Building Bazley's bound for ¹Σ⁺, ³Σ⁺ and ³Π in Li₃H⁸⁺ (line with spacings R, 2R/3 and R, R = 1 bohr)

Two electrons move in the continuum around fixed nuclei: Li(1), Li(2), Li(3) and H lie on a line in that order, with spacings R, 2R/3 and R, where R = 1. In atomic units Ĥ = h₁ + h₂ + 1/r₁₂, with h = −∇²/2 − 3/r_Li(1) − 3/r_Li(2) − 3/r_Li(3) − 1/r_H. Energies omit the nuclear repulsion, 9/0.667 + 3/1 + 9/1 + 3/1.667 + 9/1.667 + 3/2.667 ≈ 33.82. The point group is C∞v, of whose rotations about the z axis only multiples of 45° are used to sort the states. In each of the sectors ¹Σ⁺ (totally symmetric), ³Σ⁺ and ³Π (transforming like x), the levels are E₀ ≤ E₁ ≤ …, with each multiplet counted once. Which configurations carry the lower bound on E₀?

Bounds are rounded outwards (lower ones down, upper ones up). Gaps and percentages come from the printed numbers.

The states of h below −2.27 are counted by the eigenvalues above 1 of its Birman–Schwinger kernel. Expanding that in 2024 Sturmians, with a bound on the rest, shows that eigenvalue number 32 is at most 0.981, so there are only 31: 11×σ + 6×π + 3×δ + φ. Gaussian orbitals |i⟩ approximate those, and 3×σ + 2×π more, marked °, allow for correlation. Bounds on their residuals prove h ≥ Σ eᵢ|i⟩⟨i| − 2.27(1 − P), where P projects on all 38. These are the main ones used below, with their radius about the centre of charge, their mean inverse distance from each kind of centre (which shows where they sit) and their e:

orbital | √⟨r²⟩ | ⟨1/r_Li(1)⟩ | ⟨1/r_Li(2)⟩ | ⟨1/r_Li(3)⟩ | ⟨1/r_H⟩ | e
1σ | 0.558 | 0.88 | 2.78 | 2.27 | 0.72 | −13.113
2σ | 0.951 | 2.08 | 1.39 | 1.58 | 0.61 | −10.122
3σ | 1.01 | 1.86 | 1.81 | 1.60 | 0.72 | −8.414
1π | 0.997 | 0.80 | 1.28 | 1.12 | 0.61 | −6.662
4σ | 1.4 | 0.72 | 0.92 | 1.15 | 0.94 | −5.545
5σ | 1.6 | 0.63 | 0.95 | 0.87 | 1.13 | −4.971
2π | 1.4 | 0.90 | 0.86 | 0.86 | 0.60 | −4.910
3π | 1.9 | 0.56 | 0.75 | 0.68 | 0.56 | −3.752
6π | 3.2 | 0.38 | 0.47 | 0.43 | 0.37 | −2.331
12σ° | 1.7 | 1.34 | 1.35 | 1.25 | 0.67 | −1.544
8π° | 1.7 | 0.67 | 1.51 | 1.26 | 0.57 | −0.984

Without repulsion a configuration has its bare energy, the sum of its e. A state with an electron outside P is only known to lie above −13.113 − 2.27 = −15.383, a ceiling on every bound from these orbitals. Bazley's projection restores part of the repulsion: by Cauchy–Schwarz, 1/r₁₂ is at least the operator that is (Q r₁₂ Q)⁻¹ on a set Q of configurations and 0 elsewhere, so that replacement lowers every level. A bound is set either by an eigenvalue of the matrix inside Q or by something left outside. Q starts from the lowest configuration. Each later step adds the lowest one outside if that holds the bound down, and otherwise the one that gains most at that step. The first few give a certificate: with their bare energies D on a diagonal and a rounded matrix M ≥ Q r₁₂ Q, completing squares in D + M⁻¹ − x leaves as many negative ones as there are eigenvalues below x. That is done with the exact M⁻¹ and shown rounded, without terms under 0.0005, and rounding M and x can leave it a little below the table's row for the same configurations. The conclusions use each table's last row, and not these short certificates.

¹Σ⁺ has 14·15/2 (σ⊗σ) + 8·9/2 (π⊗π) + 3·4/2 (δ⊗δ) + 1·2/2 (φ⊗φ) = 148 configurations. From above, 256 correlated Gaussians give −24.3843, which leaves 1.8417 to recover from bare (1σ)².

added to Q | its bare energy | bound set by | E₀ ≥ | recovered
(1σ)² | −13.113 − 13.113 = −26.226 | Q's matrix | −24.766 | 79.3%
1σ 3σ | −13.113 − 8.414 = −21.527 | Q's matrix | −24.731 | 81.2%
1σ 4σ | −13.113 − 5.545 = −18.658 | Q's matrix | −24.705 | 82.6%
(2σ)² | −10.122 − 10.122 = −20.244 | Q's matrix | −24.686 | 83.6%
(3σ)² | −8.414 − 8.414 = −16.828 | Q's matrix | −24.669 | 84.5%
2σ 3σ | −10.122 − 8.414 = −18.536 | Q's matrix | −24.658 | 85.1%
(1π)² | −6.662 − 6.662 = −13.324 | Q's matrix | −24.648 | 85.7%
all 148 |  | Q's matrix | −24.518 | 92.7%

For the first three, with x = −24.708:

rows of M | rows of M⁻¹, to four decimals | diagonal of D + M⁻¹ − x
0.686  −0.146  −0.136 | 1.5333  0.2177  0.1474 | 0.0153
−0.146  1.008  0.030 | 0.2177  1.0236  −0.0008 | 4.2046
−0.136  0.030  1.370 | 0.1474  −0.0008  0.7446 | 6.7946

The quadratic form is about 6.795(v₃ + 0.022v₁)² + 4.205(v₂ + 0.052v₁)² + 0.0008v₁². Outside Q nothing is below 1σ 2σ at −23.235, so E₀ ≥ −24.708, against the table's −24.705.

³Σ⁺ has 14·13/2 (σ⊗σ) + 8·7/2 (π⊗π) + 3·2/2 (δ⊗δ) = 122 configurations. From above, 256 correlated Gaussians give −22.2740, which leaves 0.9610 to recover from bare 1σ 2σ.

added to Q | its bare energy | bound set by | E₀ ≥ | recovered
1σ 2σ | −13.113 − 10.122 = −23.235 | Q's matrix | −22.394 | 87.5%
2σ 3σ | −10.122 − 8.414 = −18.536 | Q's matrix | −22.356 | 91.5%
1σ 3σ | −13.113 − 8.414 = −21.527 | Q's matrix | −22.347 | 92.4%
1σ 5σ | −13.113 − 4.971 = −18.084 | Q's matrix | −22.342 | 92.9%
1σ 4σ | −13.113 − 5.545 = −18.658 | Q's matrix | −22.339 | 93.2%
3σ 4σ | −8.414 − 5.545 = −13.959 | Q's matrix | −22.336 | 93.5%
3σ 12σ° | −8.414 − 1.544 = −9.958 | Q's matrix | −22.334 | 93.8%
all 122 |  | Q's matrix | −22.307 | 96.6%

For the first three, with x = −22.348:

rows of M | rows of M⁻¹, to four decimals | diagonal of D + M⁻¹ − x
1.189  −0.304  −0.180 | 0.9047  0.1722  0.1294 | 0.0177
−0.304  1.519  0.104 | 0.1722  0.6953  −0.0369 | 4.5073
−0.180  0.104  1.120 | 0.1294  −0.0369  0.9171 | 1.7381

The quadratic form is about 4.507(v₂ + 0.038v₁ − 0.008v₃)² + 1.738(v₃ + 0.075v₁)² + 0.0012v₁². Outside Q nothing is below 1σ 4σ at −18.658, so E₀ ≥ −22.348, against the table's −22.347.

³Π has 14·8 (σ⊗π) + 8·3 (π⊗δ) + 3·1 (δ⊗φ) = 139 configurations. From above, 256 correlated Gaussians give −18.7465, which leaves 1.0285 to recover from bare 1σ 1π.

added to Q | its bare energy | bound set by | E₀ ≥ | recovered
1σ 1π | −13.113 − 6.662 = −19.775 | Q's matrix | −18.876 | 87.4%
1σ 3π | −13.113 − 3.752 = −16.865 | Q's matrix | −18.853 | 89.6%
1π 4σ | −6.662 − 5.545 = −12.207 | Q's matrix | −18.845 | 90.4%
2σ 2π | −10.122 − 4.910 = −15.032 | Q's matrix | −18.838 | 91.1%
1σ 8π° | −13.113 − 0.984 = −14.097 | Q's matrix | −18.832 | 91.7%
1σ 6π | −13.113 − 2.331 = −15.444 | Q's matrix | −18.823 | 92.6%
3σ 1π | −8.414 − 6.662 = −15.076 | Q's matrix | −18.819 | 93.0%
all 139 |  | Q's matrix | −18.779 | 96.8%

For the first three, with x = −18.847:

rows of M | rows of M⁻¹, to four decimals | diagonal of D + M⁻¹ − x
1.113  −0.252  −0.138 | 0.9356  0.1245  0.0719 | 0.0076
−0.252  1.870  0.040 | 0.1245  0.5516  −0.0028 | 2.5336
−0.138  0.040  1.726 | 0.0719  −0.0028  0.5852 | 7.2252

The quadratic form is about 7.225(v₃ + 0.010v₁)² + 2.534(v₂ + 0.049v₁)² + 0.0007v₁². Outside Q nothing is below 1σ 2π at −18.023, so E₀ ≥ −18.847, against the table's −18.845.

Taking out of the full Q every configuration with an orbital of one symmetry lowers the bounds by:

orbitals | ¹Σ⁺ | ³Σ⁺ | ³Π
σ | 1.708 (to bare (1σ)²) | 0.928 (to bare 1σ 2σ) | 0.996 (to bare 1σ 1π)
π | 0.043 | 0.005 | 0.996 (to bare 1σ 1π)
δ | under 0.001 | under 0.001 | 0.006
φ | under 0.001 | unused | under 0.001

The full bounds took 47 s. In the vector that attains each (uncertified), the slack comes from the projected repulsion and from replacing h by e. Those two parts reach from the unrounded bound up to that vector's own true energy, and so need not add up to the gap to the Gaussians' upper bound. That gap is also given relative to the ionization energy (the ion's ground energy, from a separate trial function, less this level's upper bound: −13.104 + 24.384 = 11.280 for ¹Σ⁺, −13.104 + 22.274 = 9.170 for ³Σ⁺, −13.104 + 18.746 = 5.642 for ³Π).

sector | leading weights | true − projected repulsion | ⟨h₁ + h₂⟩ − bare | gap
¹Σ⁺ | (1σ)² 0.988, 1σ 3σ 0.0037, 1σ 2σ 0.0025 | 1.7691 − 1.6399 = 0.1292 | 0.0199 | 0.1337 (1.2%)
³Σ⁺ | 1σ 2σ 0.989, 1σ 3σ 0.0078, 2σ 3σ 0.0021 | 0.9149 − 0.8996 = 0.0153 | 0.0189 | 0.0330 (0.36%)
³Π | 1σ 1π 0.991, 1σ 3π 0.0043, 1σ 2π 0.0015 | 0.9918 − 0.9685 = 0.0233 | 0.0119 | 0.0325 (0.58%)